The transverse-field Ising model on a 16-site fragment of the honeycomb lattice, at Γ = 2

With Pauli matrices on 16 sites, H = C − Γ Σ Xᵢ and C = Σ J ZᵢZⱼ over 17 bonds:
J = −1 on 1–3, 2–6, 3–4, 3–7, 4–8, 5–6, 5–9, 6–10, 7–11, 8–9, 8–12, 9–13, 10–14, 11–12, 11–15, 13–14, 14–16
Bound the lowest energy E₀.

Bounds are rounded outwards (lower ones down, upper ones up), and the values g(b) are rounded down before they are summed. Errors come from the printed bounds.

C is least, −17, in 2 configurations, such as all up. So −17 − 16×2 = −49 ≤ E₀ ≤ −32, the energy with every X = 1. Give each site half of its bonds' energy, of size at most ½Σ|J|. Xᵢ anticommutes with that, so E₀ ≥ −4×√(2² + 0.5²) − 6×√(2² + 1²) − 6×√(2² + 1.5²) ≥ −36.663.

No off-diagonal element is positive, so E₀ ≥ min Hψ/ψ over configurations, for any ψ > 0 (Barta). Take ψ = r^(C/2) with r = 0.79. If flipping site i raises C by 2bᵢ, then Hψ/ψ = Σ g(bᵢ) with g(b) = −b/2 − 2×0.79ᵇ, which is at least −2.487 at b = 3, −2.249 at 2, −2.08 at 1, −2 at 0, −2.032 at −1, −2.205 at −2, −2.557 at −3. The worst configuration at each value of C:
C | configurations | down spins of the worst | Hψ/ψ
−17 | 2 | {} | 6g(3) + 6g(2) + 4g(1) ≥ −36.736
−15 | 10 | {1} | 5g(3) + 6g(2) + 4g(1) + g(−1) ≥ −36.281
−13 | 80 | {4} | 4g(3) + 5g(2) + 6g(1) + g(−2) ≥ −35.878
−11 | 320 | {3} | 5g(3) + 4g(2) + 3g(1) + 2g(0) + g(−1) + g(−3) ≥ −36.26
−9 | 1120 | {2,3} | 4g(3) + 4g(2) + 3g(1) + 2g(0) + 2g(−1) + g(−3) ≥ −35.805
−7 | 3152 | {1,3,4,7,9,11,12,15} | 4g(3) + 2g(2) + 4g(1) + 4g(0) + 2g(−3) ≥ −35.88
−5 | 6304 | {3,11} | 4g(3) + 3g(2) + 2g(1) + 2g(0) + 2g(−1) + g(−2) + 2g(−3) ≥ −36.238
−3 | 9680 | {2,3,11} | 3g(3) + 3g(2) + 2g(1) + 2g(0) + 3g(−1) + g(−2) + 2g(−3) ≥ −35.783
−1 | 12,100 | {1,4,7,12,15} | 3g(3) + 3g(2) + 2g(1) + 3g(−1) + 3g(−2) + 2g(−3) ≥ −36.193
1 | 12,100 | {3,8,11} | 2g(3) + 3g(2) + 3g(1) + 2g(−1) + 3g(−2) + 3g(−3) ≥ −36.311
3 | 9680 | {2,3,8,11} | g(3) + 3g(2) + 3g(1) + 3g(−1) + 3g(−2) + 3g(−3) ≥ −35.856
5 | 6304 | {1,4,7,9,12,15} | 2g(3) + g(2) + 2g(1) + 2g(0) + 2g(−1) + 3g(−2) + 4g(−3) ≥ −36.29
7 | 3152 | {3,6,8,11} | g(3) + g(2) + 2g(1) + 2g(0) + 3g(−1) + 3g(−2) + 4g(−3) ≥ −35.835
9 | 1120 | {3,5,8,11,13} | g(2) + 4g(1) + 2g(−1) + 5g(−2) + 4g(−3) ≥ −35.886
11 | 320 | {1,4,6,7,9,12,15} | g(3) + g(1) + 2g(0) + 3g(−1) + 4g(−2) + 5g(−3) ≥ −36.268
13 | 80 | {3,6,8,11,14} | g(1) + 2g(0) + 4g(−1) + 4g(−2) + 5g(−3) ≥ −35.813
15 | 10 | {2,3,5,8,10,11,13} | g(1) + 4g(−1) + 6g(−2) + 5g(−3) ≥ −36.223
17 | 2 | {1,4,6,7,9,12,14,15} | 4g(−1) + 6g(−2) + 6g(−3) ≥ −36.7
So Barta's bound is E₀ ≥ −36.736.

The eigenvector certifies −34.20913 ≤ E₀ ≤ −34.20912. It has mean X ≈ 0.92, and weight ≈ 0.0032 on the 2 minima of C. Optimized Barta and Rayleigh bounds, with sizes counted after symmetry, and errors from that upper end relative to the 2.20912 that it gains below −32:
  log ψ ∝ C (1 parameter): −36.718 (114%) and −34.145 (2.9%)
  a weight per bond (5 parameters, 0.1 s): −36.600 (108%) and −34.145 (2.9%)
  + ZᵢZⱼ at distance 2 (12 parameters, 0.4 s): −34.788 (26%) and −34.2023 (0.31%)
  + all ZᵢZⱼ (31 parameters, 0.9 s): −34.449 (11%) and −34.20836 (0.034%)
  + any function of each bᵢ (33 parameters, 0.7 s): −34.317 (4.9%) and −34.20879 (0.015%)
Minimizing ⟨H⟩ subject only to ⟨O†O⟩ ≥ 0 needs no enumeration. It gives −34.336 (5.7%; 98 moments) with O spanned by 1 and single Paulis, −34.336 (5.7%; 169 moments) with bond ZZ too and −34.2151 (0.27%; 842 moments, 0.7 s) with all bond strings.

The two simple lower bounds at other fields, each retuned:
Γ | anticommutation ≥ | r | Barta ≥ | E₀ ≤
0.25 | −17.55 | 0.403 | −17.75 | −17.28
1 | −23.78 | 0.6584 | −23.95 | −21.38
3 | −51.27 | 0.8503 | −51.29 | −49.43
10 | −161.03 | 0.9514 | −161.04 | −160.42